The hyperfine ground state of a trapped electron with 82 nuclei

A spin 1/2, S₁, has H = Σ A S₁·I (model values, MHz) with 6 × ³⁹K (I = 3/2, A = 60), 6 × ³⁵Cl (I = 3/2, A = 50), 6 × ²³Na (I = 3/2, A = 40), 8 × ²³Na (I = 3/2, A = 20), 8 × ³⁵Cl (I = 3/2, A = 12), 24 × ³⁵Cl (I = 3/2, A = 5) and 24 × ³⁵Cl (I = 3/2, A = 3). Bound the lowest energy E₀.

Bounds are rounded outwards (lower ones down, upper ones up), term by term in the sums for δ. Errors come from the printed bounds.

E₀ is at least the sum of the minima of H's parts, and for spins a ≤ b a dot product lies between −a(b+1) and ab. Nucleus by nucleus, E₀ ≥ −6×60×(1/2)×(3/2 + 1) − 6×50×(1/2)×(3/2 + 1) − 6×40×(1/2)×(3/2 + 1) − 8×20×(1/2)×(3/2 + 1) − 8×12×(1/2)×(3/2 + 1) − 24×5×(1/2)×(3/2 + 1) − 24×3×(1/2)×(3/2 + 1) = −1685.

Call the groups' total spins S₂ to S₈. A star of bonds has no sign problem, so by Perron–Frobenius the ground state has each at its largest size, K = 6×3/2 = 9 for S₂, 6×3/2 = 9 for S₃, 6×3/2 = 9 for S₄, 8×3/2 = 12 for S₅, 8×3/2 = 12 for S₆, 24×3/2 = 36 for S₇ and 24×3/2 = 36 for S₈. Lieb–Mattis gives its total spin, S = |9 + 9 + 9 + 12 + 12 + 36 + 36 − 1/2| = 245/2. The collinear state gives E₀ ≤ −(1/2)×(60×9 + 50×9 + 40×9 + 20×12 + 12×12 + 5×36 + 3×36) = −1011, and group by group E₀ ≥ −60×(1/2)×(9 + 1) − 50×(1/2)×(9 + 1) − 40×(1/2)×(9 + 1) − 20×(1/2)×(12 + 1) − 12×(1/2)×(12 + 1) − 5×(1/2)×(36 + 1) − 3×(1/2)×(36 + 1) = −1106.

Slice the couplings into nested layers, each with one coupling to a sum of spins S(…):
  10 S₁·S₂ ≥ −10×(1/2)×(9 + 1) = −50
  10 S₁·S(2,3) ≥ −10×(1/2)×(18 + 1) = −95
  20 S₁·S(2,3,4) ≥ −20×(1/2)×(27 + 1) = −280
  8 S₁·S(2,3,4,5) ≥ −8×(1/2)×(39 + 1) = −160
  7 S₁·S(2…6) ≥ −7×(1/2)×(51 + 1) = −182
  2 S₁·S(2…7) ≥ −2×(1/2)×(87 + 1) = −88
  3 S₁·S(2…8) ≥ −3×(1/2)×(123 + 1) = −186
So E₀ ≥ −1041.

For spin 1/2 and A > 0 the ground state has every group up and the central spin down, mixed with single flip-flops. Its energy is −ΣAK/2 − δ, where the secular equation reads δ = Σ A²K/(2ΣAK + 2δ − A). Here 2ΣAK = 4044 and A²K = 60²×9 = 32400, 50²×9 = 22500, 40²×9 = 14400, 20²×12 = 4800, 12²×12 = 1728, 5²×36 = 900, 3²×36 = 324. The right side falls with δ, so upper and lower bounds alternate, starting from half the largest A:
  δ ≤ 30 gives δ ≥ 32400/4044 + 22500/4054 + 14400/4064 + 4800/4084 + 1728/4092 + 900/4099 + 324/4101 ≥ 8.01 + 5.55 + 3.54 + 1.17 + 0.42 + 0.21 + 0.07 = 18.97
  δ ≥ 18.97 gives δ ≤ 32400/4021.94 + 22500/4031.94 + 14400/4041.94 + 4800/4061.94 + 1728/4069.94 + 900/4076.94 + 324/4078.94 ≤ 8.06 + 5.59 + 3.57 + 1.19 + 0.43 + 0.23 + 0.08 = 19.15
So E₀ ≥ −(4044/4 + 19.15) = −1030.15, and E₀ ≤ −1029.97.

From above, couple spins of sizes a and b to c (a ⊗ b → c), step by step. In a coupled state Sᵢ acts as gᵢS(X) (projection theorem), with g = 1 at first. Joining X to Y adds the energy G times the product S(X)·S(Y), where G = Σ A gᵢgⱼ over the bonds between them:
  Align S(2,3,4,5) to 39: g = 3/13 for spin 9 and 4/13 for spin 12.
  Align S(6,7,8) to 84: g = 1/7 for spin 12 and 3/7 for spin 36.
  S₁ with S(2,3,4,5), 1/2 ⊗ 39 → 77/2: product (1520.75 − 0.75 − 1560)/2 = −20, G = 60×(3/13) + 50×(3/13) + 40×(3/13) + 20×(4/13) = 530/13, energy −10600/13; g scales by (0.75 − 20)/1520.75 = −1/79 and 80/79.
  S(1…5) with S(6,7,8), 77/2 ⊗ 84 → 245/2: product (15128.75 − 1520.75 − 7140)/2 = 3234, G = 12×(−1/79)×(1/7) + 5×(−1/79)×(3/7) + 3×(−1/79)×(3/7) = −36/553, energy −16632/79.
So E₀ ≤ −10600/13 − 16632/79 < −1025.9, with S = 245/2.

Diagonalizing 8 states certifies −1030.105 ≤ E₀ ≤ −1030.104 MHz. Measured from the upper end, and relative to the 19.104 that it gains below the collinear state, the errors are 3428% for nuclei, 397% for groups, 57% for layers, 0.24% for δ's lower bound on E₀ and 22% for the coupled state. At total Sᶻ = 245/2, ⟨Sᶻ⟩ ≈ −0.491 for S₁, 8.996 for S₂, 8.997 for S₃, 8.998 for S₄, 11.999 for S₅, 12.000 for S₆, 36.000 for S₇ and 36.000 for S₈, which add up to it apart from rounding.